Cluster expansion of a lattice gas on the fcc lattice: how to share the energy among clusters

The infinite fcc lattice consists of the integer points (x, y, z) with x + y + z even, with metric R² = x² + y² + z². Each site has an occupation n = 0 or 1, and H = Σ V nᵢnⱼ + Σ W nᵢnⱼnₖ + Σ Y nᵢnⱼnₖnₗ − Σ μ nᵢ, counting each pair once, with couplings labelled by symmetry class. W acts on every image of the equilateral triangle (0,0,0), (1,1,0), (1,0,1) (8 per site). Y acts on every image of the regular tetrahedron (0,0,0), (1,1,0), (1,0,1), (0,1,1) (2 per site).

class | R² | example | pairs per site
1 | 2 | (0,0,0) to (1,1,0) | 6
3 | 6 | (0,0,0) to (2,1,1) | 12

Bound the ground-state energy per site, E₀, for (V₁, V₃, W, Y, μ) = (3, 1, 1, 1, 26), (6, −2, 1, 1, 29) and (5, 2, 2, 1, 32).

With spatial averages θ = ⟨n⟩, P = ⟨nᵢnⱼ⟩, T = ⟨nᵢnⱼnₖ⟩ and U = ⟨nᵢnⱼnₖnₗ⟩, the energy per site is E = 6V₁P₁ + 12V₃P₃ + 8WT + 2YU − μθ. If a cluster's energy ε averages to E over its symmetry images, then E₀ ≥ min ε. Equal shares divide each coefficient by the number of such terms in the cluster. Optimized shares, from a linear program, move weight between terms that are congruent under the lattice's symmetries. Consistent marginals also allow differences of congruent products that are not in H, which average to zero too. Every bound is checked exactly on all states. The clusters need not be nested, and a site's letter also stands for its value.

sites | cluster | terms in θ, P₁, P₃, T, U | states up to symmetry
6 | a (0,0,0), b (2,0,0), c (1,1,0), d (1,0,1), e (0,1,1), f (2,1,1) | 6, 11, 2, 8, 2 | 21
8 | a (0,−1,−1), b (1,0,−1), c (1,−1,0), d (0,0,0), e (2,0,0), f (1,1,0), g (1,0,1), k (2,1,1) | 8, 18, 6, 14, 2 | 46
10 | a (0,0,0), b (1,1,0), c (2,2,0), d (1,0,1), e (0,1,1), f (2,1,1), g (1,2,1), k (2,0,2), l (1,1,2), m (0,2,2) | 10, 24, 12, 20, 4 | 90
13 | a (1,0,−1), b (0,1,−1), c (2,1,−1), d (1,2,−1), e (0,0,0), f (2,0,0), g (1,1,0), k (0,2,0), l (2,2,0), m (1,0,1), o (0,1,1), p (2,1,1), r (1,2,1) | 13, 36, 24, 32, 8 | 288
14 | a (0,0,0), b (2,0,0), c (1,1,0), d (0,2,0), e (2,2,0), f (1,0,1), g (0,1,1), k (2,1,1), l (1,2,1), m (0,0,2), o (2,0,2), p (1,1,2), r (0,2,2), s (2,2,2) | 14, 36, 24, 32, 8 | 554

The 6-site cluster can be checked by hand. The table below lists its states up to symmetry, with their sums of the terms in θ, P₁, P₃, T, U, and their energies.
For (3, 1, 1, 1, 26), equal shares for (θ, P₁, P₃, T, U) are (−13/3, 18/11, 6, 1, 1), which gives ε₁ ≥ −107/11. Adding (1/21)(a + b + e + f) − (2/21)(c + d) + (89/154)(ac + ad + bc + bd + ce + cf + de + df) − (104/77)cd − (18/11)(ae + bf), which averages to 0, gives ε₁′ ≥ −60/7.
For (6, −2, 1, 1, 29), equal shares are (−29/6, 36/11, −12, 1, 1), which gives ε₂ ≥ −1214/33. Adding (931/264)(a + b + e + f) − (931/132)(c + d) − (3/11)(ac + ad + bc + bd + ce + cf + de + df) + (12/11)(ae + bf) + (27/88)(acd + bcd + cde + cdf) − (27/88)(ace + ade + bcf + bdf), which averages to 0, gives ε₂′ ≥ −41/2.
For (5, 2, 2, 1, 32), equal shares are (−16/3, 30/11, 12, 2, 1), which gives ε₃ ≥ −32/3. Adding (13/21)(a + b + e + f) − (26/21)(c + d) + (43/77)(ac + ad + bc + bd + ce + cf + de + df) + (76/77)cd − (30/11)(ae + bf), which averages to 0, gives ε₃′ ≥ −66/7.

abcdef | sums of its terms | 33ε₁ | 14ε₁′ | 66ε₂ | 88ε₂′ | 33ε₃ | 7ε₃′
000000 | 0, 0, 0, 0, 0 | 0 | 0 | 0 | 0 | 0 | 0
000001 | 1, 0, 0, 0, 0 | −143 | −60 | −319 | −115 | −176 | −33
000011 | 2, 0, 0, 0, 0 | −286 | −120 | −638 | −230 | −352 | −66
000100 | 1, 0, 0, 0, 0 | −143 | −62 | −319 | −1046 | −176 | −46
000101 | 2, 1, 0, 0, 0 | −232 | −91 | −422 | −897 | −262 | −56
000111 | 3, 2, 0, 0, 0 | −321 | −120 | −525 | −748 | −348 | −66
001100 | 2, 1, 0, 0, 0 | −232 | −120 | −422 | −1804 | −262 | −66
001101 | 3, 3, 0, 1, 0 | −234 | −104 | −243 | −1276 | −192 | −39
001111 | 4, 5, 0, 2, 0 | −236 | −88 | −64 | −748 | −122 | −12
010001 | 2, 1, 0, 0, 0 | −232 | −120 | −422 | 154 | −262 | −66
010010 | 2, 0, 1, 0, 0 | −88 | −36 | −1430 | −1286 | 44 | 18
010011 | 3, 1, 1, 0, 0 | −177 | −96 | −1533 | −1017 | −42 | −15
010101 | 3, 3, 0, 1, 0 | −234 | −106 | −243 | −303 | −192 | −52
010110 | 3, 2, 1, 0, 0 | −123 | −36 | −1317 | −1804 | 48 | 18
010111 | 4, 4, 1, 1, 0 | −125 | −51 | −1138 | −1210 | 118 | 22
011101 | 4, 6, 0, 4, 1 | −83 | −46 | 350 | −154 | 133 | 23
011110 | 4, 5, 1, 2, 0 | −38 | −4 | −856 | −1804 | 274 | 72
011111 | 5, 8, 1, 5, 1 | 113 | 54 | −263 | −682 | 599 | 134
110011 | 4, 2, 2, 0, 0 | −68 | −72 | −2428 | −1804 | 268 | 36
110111 | 5, 6, 2, 2, 0 | 71 | 18 | −1751 | −1672 | 584 | 110
111111 | 6, 11, 2, 8, 2 | 462 | 196 | −462 | −616 | 1320 | 280

For (3, 1, 1, 1, 26), take particles only where y ≡ 0 mod 2 (2-site cell, L1₀ order). Its moments (θ, P₁, P₃, T, U) are (1/2, 1/6, 1/6, 0, 0), so E₀ ≤ −8. The table gives a lowest state of each cluster under equal shares, and its lower bounds. Gaps, in brackets, are relative to the ordering energy (a uniformly random configuration’s energy minus this one’s), −35/8 + 8 = 29/8. Consistent marginals gain nothing over optimized shares on these clusters. An entry “same” repeats the bound to its left.

sites | lowest state | equal | optimized
6 | 000111 | −107/11 (48%) | −60/7 (16%)
8 | 00111100 | −9 (28%) | −8
10 | 1010000101 | −52/5 (66%) | −8
13 | 0000110110000 | −8 | same
14 | 11011000011011 | −104/7 (189%) | −8

So E₀ = −8. On 6 sites equal shares pick 000111, which, averaged over the cluster's symmetries, gives ⟨ae⟩ = 0 but ⟨ac⟩ = 1/4, although these are congruent.

For (6, −2, 1, 1, 29), take particles only where 2x + z ≡ 0, 1 mod 4 (4-site cell, chalcopyrite-like order). Its moments are (1/2, 1/6, 1/3, 0, 0), so E₀ ≤ −33/2. Gaps, in brackets, are relative to the ordering energy, −83/8 + 33/2 = 49/8. Consistent marginals gain nothing over optimized shares on these clusters.

sites | lowest state | equal | optimized
6 | 110011 | −1214/33 (331%) | −41/2 (65%)
8 | 10111101 | −577/28 (67%) | −33/2
10 | 0111100101 | −20 (57%) | −33/2
13 | 1111110111111 | −322/13 (135%) | −67/4 (4.1%)
14 | 11011011011011 | −145/7 (69%) | −33/2

So E₀ = −33/2. On 6 sites equal shares pick 110011, which gives ⟨c⟩ = 0 but ⟨a⟩ = 1.

For (5, 2, 2, 1, 32), take particles only at (0,0,0), with periods (2,0,0), (0,2,0), (0,0,2) (4-site cell, L1₂ order). Its moments are (1/4, 0, 0, 0, 0), so E₀ ≤ −8. Gaps, in brackets, are relative to the ordering energy, −3/8 + 8 = 61/8. Consistent marginals gain nothing over optimized shares on these clusters.

sites | lowest state | equal | optimized
6 | 000011 | −32/3 (35%) | −66/7 (19%)
8 | 00111100 | −28/3 (17%) | −8
10 | 1010000101 | −64/5 (63%) | −8
13 | 0000110110000 | −128/13 (24%) | −8
14 | 11011000011011 | −128/7 (135%) | −8

So E₀ = −8.

The linear programs for the two largest clusters took 0.1 s on 13 sites and 0.2 s on 14 sites.